Choosing N-representability conditions beyond P, Q and G: 8 electrons in 6 orbitals of NSe⁻ at 1.69 Å

NSe⁻, with its nuclei 1.69 Å apart along z. We keep 8 electrons in 6 delocalized RHF/def2-SVP orbitals, named by their main parts, and freeze the other 34. Filled in the mean field: 1 = sp(N) + σ(N–Se), 2 = sp(N) − σ(N–Se), 3 = px(Se) + px(N), 4 = px(Se) − px(N). Empty: 5 = πy*(N–Se), 6 = σ*(N–Se).

H = Σ h_pq E_pq + ½ Σ (pq|rs)(E_pq E_rs − δ_qr E_ps), where E_pq = a_p†a_q + b_p†b_q, and a and b annihilate up and down electrons. Our bounds are for this finite model, defined by these rounded integrals, with h_pq = h_qp, (pq|rs) = (qp|rs) = (rs|pq) and all others zero. All energies are in millihartree.
h11 = −4117, h22 = −3453, h33 = −3158, h44 = −2479, h55 = −3257, h66 = −2743, h12 = 29, h16 = −487, h26 = 328, h34 = 585
(11|11) = 652, (11|22) = 553, (11|33) = 515, (11|44) = 390, (11|55) = 555, (11|66) = 527, (22|22) = 586, (22|33) = 462, (22|44) = 362, (22|55) = 514, (22|66) = 454, (33|33) = 465, (33|44) = 380, (33|55) = 458, (33|66) = 434, (44|44) = 372, (44|55) = 369, (44|66) = 378, (55|55) = 561, (55|66) = 458, (66|66) = 493
(12|12) = 108, (13|13) = 83, (14|14) = 32, (15|15) = 78, (16|16) = 92, (23|23) = 29, (24|24) = 21, (25|25) = 39, (26|26) = 78, (34|34) = 122, (35|35) = 18, (36|36) = 23, (45|45) = 15, (46|46) = 20, (56|56) = 27
(11|12) = −30, (11|16) = 130, (11|26) = −73, (11|34) = −138, (22|12) = 55, (22|16) = 63, (22|26) = −97, (22|34) = −131, (33|12) = 1, (33|16) = 75, (33|26) = −42, (33|34) = −98, (44|12) = −14, (44|16) = 26, (44|26) = 1, (44|34) = −11, (55|12) = 34, (55|16) = 99, (55|26) = −72, (55|34) = −119, (66|12) = −53, (66|16) = 79, (66|26) = −25, (66|34) = −56
(12|16) = −9, (12|26) = −52, (12|34) = −51, (13|14) = −46, (13|23) = 14, (13|24) = −28, (13|36) = 13, (13|46) = −28, (14|23) = −18, (14|24) = 16, (14|36) = −16, (14|46) = 9, (15|25) = 37, (15|56) = 30, (16|26) = −50, (16|34) = −67, (23|24) = −17, (23|36) = 4, (23|46) = 8, (24|36) = 5, (24|46) = 7, (25|56) = 4, (26|34) = 72, (35|45) = −10, (36|46) = −2

How cheaply can we bound the energy E of the lowest singlet to within 0.07? The variational 2-RDM (two-electron reduced density matrix) lower bound, or bootstrap, is a semidefinite program. Its unknowns are the one- and two-body moments (expectation values), and it minimizes ⟨H⟩ under conditions that the true state meets. The moments that it finds, the minimizer, need not be those of any state. They can be taken real, and averaged over spin rotations and the changes of orbitals' signs that leave H unchanged. We start with the sum rules ⟨N⟩ = 8, ⟨E_pq N⟩ = 8⟨E_pq⟩ and ⟨S²⟩ = 0, and with ⟨O†O⟩ ≥ 0 for every O that removes two electrons (the P condition), adds two (Q) or moves one (G). At each step we try further conditions, going on to larger ones, up to a limit, if none gains much. We shortlist them by their results, and from that list keep the cheapest that meets the target, or else the cheapest that gains at least three quarters as much as the best.

For orbital 1, say, α1 = a1†a1, β1 = b1†b1, α1′ = 1 − α1, n1 = E11, m1 = 2 − n1, S1 is its spin, and z1 and s1 project on zero and single occupation. A configuration lists the number of electrons in each orbital. The upper bound comes from a trial state, here the lowest singlet eigenvector, at −14507.881. Its main configurations, with their weights rounded down, are 222200 88.6%, 222020 6.0%, 221120 3.7%, 202202 0.37%, 112202 0.22%, 202220 0.15%. Numbers are computed in floating point unless they are called proved. Proved bounds are rounded outwards. Unproved energies and gains can be off by 1 in their last digit, as we round them so that they add up. Working uses the printed numbers, an expectation value given without working uses the unrounded moments, and a 0 may be a small number rounded.

Step 1. P, Q and G give −14510.219, which leaves a gap of 2.338. We show a few of the moments, rounded, in units of 10⁻⁴. We mostly pick ones that differ a lot from the trial state's, or that a test below depends on.
moment | meaning | trial state | minimizer
m4 | holes in orbital 4 | 1608 | 2094
n5 | electrons in πy*(N–Se) | 2102 | 2654
z1 | orbital 1 empty | 28 | 46
m1m2 | holes in orbital 1 times holes in orbital 2 | 38 | 64
S2·S6 | spin correlation of orbital 2 and σ*(N–Se) | −11 | −30
E43 | an electron from orbital 3 to orbital 4 | 770 | 897
E21² | a pair from orbital 1 to orbital 2 | 79 | 93
Against the trial state, the minimizer changes the terms of H that move no electrons by +9.65. Among the others, it saves most on moving an electron from orbital 3 to orbital 4 (−5.83), then two electrons from orbitals 2 and 3 to orbital 4 and σ*(N–Se) (−2.09), then a pair from orbital 1 to σ*(N–Se) (−1.76).
With K = n5 + n6 electrons excited, ⟨K(K − 1)⟩/⟨K⟩ would be 1 for double excitations alone. It is 1.05 in the trial state and 1.26 in the minimizer, whose excitations come in larger bunches.

To find the numbered tests, we scan thousands of simple inequalities at the minimizer, and pick a few that it breaks, favouring short ones with a large estimated gain. For contrast, we sometimes add one that it meets.

(1) An orbital that is empty or doubly occupied acts as a spin ½ (Anderson's pseudospin), which adding a pair flips. W = ¼[(n1 − 1)(n2 − 1) + (E12² + E21²)] is a product of the pseudospins of orbitals 1 and 2. It is ¼ or −¾ if neither is singly occupied, and otherwise 0. So W ≤ ¼(1 − s2).
⟨¼(1 − s2) − W⟩ = ⟨¼ m1 + ½ z2 − ¼ m1m2 − ½ E21²⟩ = ¼(109) + ½(58) − ¼(64) − ½(93) = −6.25, which is impossible. The trial state gives 4.1. Mixing in 6.25/10.35 ≈ 60% of the trial state would repair it, so alone it can close at most that much of the gap.

(2) The spin of orbital 2 can couple to σ*(N–Se) only while that holds one electron, and S2·S6 is −¾ in a singlet and ¼ in a triplet. So S2·S6 ≥ −¾ s6.
⟨¾ s6 + S2·S6⟩ = ¾(30) + (−30) = −7.5, which is impossible. The trial state gives 3.9.

(3) An odd number of electrons in orbital 2 leaves a net spin. With Y = m2 − 1 and T = 2 S1 + S2 + 2 S6, Y + 2Tz is odd, so its square is at least 1, and averaging over rotations gives 3Y² + 4T² ≥ 3.
⟨Y²⟩ = ⟨1 − m2 + 2 z2⟩ = 10000 − 207 + 2(58) = 9909
⟨T²⟩ = ⟨3 s1 + ¾ s2 + 3 s6 + 4 S1·S2 + 8 S1·S6 + 4 S2·S6⟩ = 3(17) + ¾(92) + 3(30) + 4(−16) + 8(−1) + 4(−30) = 18
⟨3Y² + 4T² − 3⟩ = 3(9909) + 4(18) − 30000 = −201, which is impossible. The trial state gives 13.2.

Erdahl's T1 condition is ⟨O†O + OO†⟩ ≥ 0 for any sum O of products of three annihilators. The three-body terms cancel. T2 is like T1, but for products of a creator followed by two annihilators. Three sets in braces give the orbitals for each of O's three factors. Doublet or quartet limits O to that spin. We can ask that a few orbitals have a positive reduced density matrix, with only the electron numbers and spins that the other orbitals can complete. Its higher moments are new unknowns, shared with any other condition on those orbitals.
A condition's cost is its number of Lagrange multipliers: one for an equation or inequality, and r(r + 1)/2 for each spin block with r rows, which makes 2034 for P, Q and G. Its least eigenvalue is that of its matrix at the current minimizer, in the moments' units, with a row for each distinct product of operators. Its gain is the rise in the bound when we add it and solve again. A density matrix has a row for each allowed state. Higher moments are chosen to make the least eigenvalue as large as possible, even where kept conditions share them.
To search for good orbitals for a type of condition, we estimate the gains of many choices, solve with up to three of the most promising, and list the best. Other candidates may just take the orbitals of a numbered test. In all we solve with 14 conditions, and list 10.
condition | cost | least eigenvalue | gain
(1) alone | 1 | – | 0.023
(2) for every choice of orbitals | 30 | – | 0.042
(1) for every choice of orbitals | 30 | – | 0.023
(3) for every choice of orbitals | 60 | – | 0.111
density matrix of {1,2,6} | 91 | −1.6 | 0.641
quartet T1 | 210 | 0.05 | 0.000
T1 on {6}{1,2,3,4}{1,2,3,4,6} | 231 | −15 | 0.245
density matrices of {1,2,4}, {1,2,6} and {3,4,6} | 273 | −1.8 | 0.861
T2 on {1,2,6}†{1,2}{2,6} | 276 | −10 | 0.388
quartet T2 on {1,2,3,4}†{1,3,6}{2,3,6} | 300 | −10 | 0.527
We keep the density matrices of {1,2,4}, {1,2,6} and {3,4,6}, and the gap falls to 1.477.

Step 2.
moment | meaning | trial state | minimizer
m4 | holes in orbital 4 | 1608 | 2068
n5 | electrons in πy*(N–Se) | 2102 | 2616
m4n5 | holes in orbital 4 times electrons in πy*(N–Se) | 3209 | 4120
E43 | an electron from orbital 3 to orbital 4 | 770 | 912
E62E43 | electrons from orbital 2 to σ*(N–Se) and from orbital 3 to orbital 4 | −139 | −240
⟨K(K − 1)⟩/⟨K⟩ is 1.26, against 1.05 in the trial state.

(4) Let F be the part of H on πy*(N–Se) and σ*(N–Se), with the mean field of electrons outside (2 in orbital 1, 2 in orbital 2, 2 in orbital 3, 2 in orbital 4), which makes h55 = 385, h66 = 630 and h56 = 0.
Diagonalizing it for each number of electrons and spin that can occur there, and rounding down to eighths, shows that F is at least: (0, 0) 0, (1, ½) 385, (2, 0) 1329.25, (2, 1) 1446, (3, ½) 2850, (4, 0) 4862.
With X = n5 + n6 and T = S5 + S6, it follows that F ≥ L = 114 X + 275 X² − 6 T². This is a subsystem constraint.
As plain numbers, the minimizer has ⟨F⟩ = 210.68, ⟨X⟩ = 0.2844, ⟨X²⟩ = 0.6427 and ⟨T²⟩ = 0.0039, so ⟨F − L⟩ = 210.68 − 114(0.2844) − 275(0.6427) + 6(0.0039) ≈ 1.54, so it holds. The trial state gives 4.04.

Braces limit O to some orbitals.
We solve with 11 conditions, and list 6.
condition | cost | least eigenvalue | gain
T1 on {4,5,6} | 37 | −17 | 0.010
density matrix of {1,2,6} | 91 | 0 | 0.000
T2 on {3,4}†{3}{1,2,6} | 99 | −3.2 | 0.005
T1 on {3,4}{1,2,6}{1,2,6} | 192 | −11 | 0.081
density matrices of {1,5,6}, {2,4,5} and {2,5,6} | 273 | −2.3 | 0.273
quartet T2 on {1,2,3,4} | 300 | −6.4 | 0.137
The last addition has cut the gain of the density matrix of {1,2,6} from 0.641 to 0.000. We keep the density matrices of {1,5,6}, {2,4,5} and {2,5,6}, and the gap falls to 1.204.

Step 3.
moment | meaning | trial state | minimizer
m4 | holes in orbital 4 | 1608 | 2032
n5 | electrons in πy*(N–Se) | 2102 | 2585
m2n6 | holes in orbital 2 times electrons in σ*(N–Se) | 227 | 265
E43 | an electron from orbital 3 to orbital 4 | 770 | 911
E21n6 | an electron from orbital 1 to orbital 2, times electrons in σ*(N–Se) | 153 | 161

(5) This tests the amplitude for moving an electron from orbital 1 to orbital 2 with the T1 operators u = a2b2a6, v = a1b2a6, w = b1a2a6 and x = a3b3a6, writing (u,v) for ⟨u†v + vu†⟩.
(u,u) = ⟨α2β2α6 + α2′β2′α6′⟩ = ⟨½ n6 + z2 − ½ m2n6⟩ = 38
(v,v) = ⟨α1β2α6 + α1′β2′α6′⟩ = ⟨½ n6 + ¼ m1m2 − ¼ m1n6 − ¼ m2n6 − ⅓ S1·S2 + ⅓ S1·S6 − ⅓ S2·S6⟩ = 32
(w,w) = ⟨β1α2α6 + β1′α2′α6′⟩ = ⟨½ n6 + ¼ m1m2 − ¼ m1n6 − ¼ m2n6 − ⅓ S1·S2 − ⅓ S1·S6 + ⅓ S2·S6⟩ = 22
(x,x) = ⟨α3β3α6 + α3′β3′α6′⟩ = ⟨½ n6 + z3 − ½ m3n6⟩ = 96
(u,v) = ⟨−a2†a1β2′ + a2†a1α6⟩ = ⟨−½ m2E21 + ⅙ E21n6 − ⅙ E61E26⟩ = 31
(u,w) = ⟨b2†b1α2′ − b2†b1α6⟩ = ⟨½ m2E21 − ⅓ E21n6 − ⅙ E61E26⟩ = −24
(u,x) = ⟨a3†b3†b2a2⟩ = ⟨½ E32²⟩ = 30
(v,w) = ⟨−a1†b2†b1a2⟩ = ⟨⅔ S1·S2⟩ = −16
(v,x) = ⟨a3†b3†b2a1⟩ = ⟨½ E31E32⟩ = −1
(w,x) = ⟨−a3†b3†b1a2⟩ = ⟨−½ E31E32⟩ = 1
For O = 4u − 3v + 2w − x, (O,O) = 16(38) + 9(32) + 4(22) + 96 − 24(31) + 16(−24) − 8(30) − 12(−16) + 6(−1) − 4(1) = −106, which is impossible. The trial state gives 102.

T2′ extends T2 by letting each of its two squares add its own single annihilators, on any of the same orbitals, to O.
We solve with 21 conditions, and list 10.
condition | cost | least eigenvalue | gain
T1 on {6}{2,3}{1,2,3} | 42 | −3.7 | 0.019
quartet T1 on {1,2,3,4,5} | 55 | 23 | 0.000
T1 on {6}{1,2,3}{1,2,3,6} | 84 | −4.1 | 0.023
quartet T2 on {1,3,4}†{1,3}{2,3,4,6} | 231 | −5.6 | 0.086
density matrices of {1,2,3}, {1,3,4} and {3,4,5} | 273 | −0.31 | 0.032
T2 on {3,4}†{3,4}{1,2,6} | 378 | −13 | 0.087
T2′ on {3,4,5} | 606 | −0.85 | 0.002
T1 on {1,2,3,4,6} | 875 | −6.2 | 0.078
density matrices of {1,2,5,6} and {2,3,4,6} | 1014 | −1.4 | 0.696
T2′ on {1,2,3}†{2,4,6}{2,3,4,6} | 1711 | −11 | 0.111
We keep the density matrices of {1,2,5,6} and {2,3,4,6}, and the gap falls to 0.508.

Step 4.
moment | meaning | trial state | minimizer
m4 | holes in orbital 4 | 1608 | 1869
n5 | electrons in πy*(N–Se) | 2102 | 2408
m4n5 | holes in orbital 4 times electrons in πy*(N–Se) | 3209 | 3721
E43 | an electron from orbital 3 to orbital 4 | 770 | 864
E62 | an electron from orbital 2 to σ*(N–Se) | 119 | 134
Against the trial state, the minimizer changes the terms of H that move no electrons by +5.66. Among the others, it saves most on moving an electron from orbital 3 to orbital 4 (−4.18).

We solve with 9 conditions, and list 6.
condition | cost | least eigenvalue | gain
T1 on {5}{1,2,6}{1,2,3,4,5,6} | 345 | −0.22 | 0.000
density matrix of {1,2,3,6} | 507 | −0.22 | 0.143
T1 on {1,2,3,4,6} | 875 | −1.3 | 0.011
T2′ on {1,2,3}†{2,4,6}{2,3,4,6} | 1711 | −0.11 | 0.000
quartet T2 on {1,2,3,6}†{1,3,4,5,6}{2,3,4,5,6} | 1830 | −4.6 | 0.144
all of T1 | 2695 | −2.8 | 0.032
We keep the density matrix of {1,2,3,6}, and the gap falls to 0.365.

Step 5.
moment | meaning | trial state | minimizer
m4 | holes in orbital 4 | 1608 | 1769
n5 | electrons in πy*(N–Se) | 2102 | 2294
m4n5 | holes in orbital 4 times electrons in πy*(N–Se) | 3209 | 3526
E43 | an electron from orbital 3 to orbital 4 | 770 | 828
E62 | an electron from orbital 2 to σ*(N–Se) | 119 | 127

We solve with 11 conditions, and list 8.
condition | cost | least eigenvalue | gain
density matrices of {1,3,4}, {1,3,5}, {1,4,5} and {3,4,5} | 364 | −0.06 | 0.006
quartet T2 on {1,2,3,6}†{1,3,4,6}{2,3,4,6} | 820 | −3.0 | 0.080
T1 on {1,2,3,4,6} | 875 | −0.18 | 0.001
quartet T2 on {1,2,3,6}†{1,3,4,5,6}{2,3,4,5,6} | 1830 | −3.0 | 0.080
all of T1 | 2695 | −1.7 | 0.014
T2 on {1,2,3,4}†{1,2,4}{1,3,6} | 2874 | −3.4 | 0.057
T2 on {1,2,3,4,6}†{1,2,6}{2,3,4} | 4475 | −4.1 | 0.081
all of T2 | 27531 | −7.3 | 0.314
We keep all of T2, and the gap falls to 0.051.

These five additions cost 29598, and meet the target. Leaving out each addition in turn would lose 0.000, 0.000, 0.033, 0.011 and 0.314. So the density matrix of {1,2,3,6}, the costliest that the target can spare, could now be dropped, which would save 507 and leave a gap of 0.062. For comparison, P, Q and G would leave 1.679 with all of T1 at a cost of 2695, or 0.086 with all of T2′ at a cost of 30201.

For the conditions that we kept, the Lagrange multipliers write H as a constant plus terms with nonnegative expectation values (a sum-of-squares certificate, too long to print). Rounding them and the trial state, checking in exact arithmetic and rounding the result outwards proves −14507.933 ≤ E ≤ −14507.880.
Evaluating the certificate in the trial state shows where the remaining gap is, rounded so as to add up: 0.002 in Q, 0.006 in the density matrices of {1,2,5,6} and {2,3,4,6}, 0.001 in the density matrix of {1,2,3,6} and 0.042 in all of T2. The other conditions have under 0.001 each.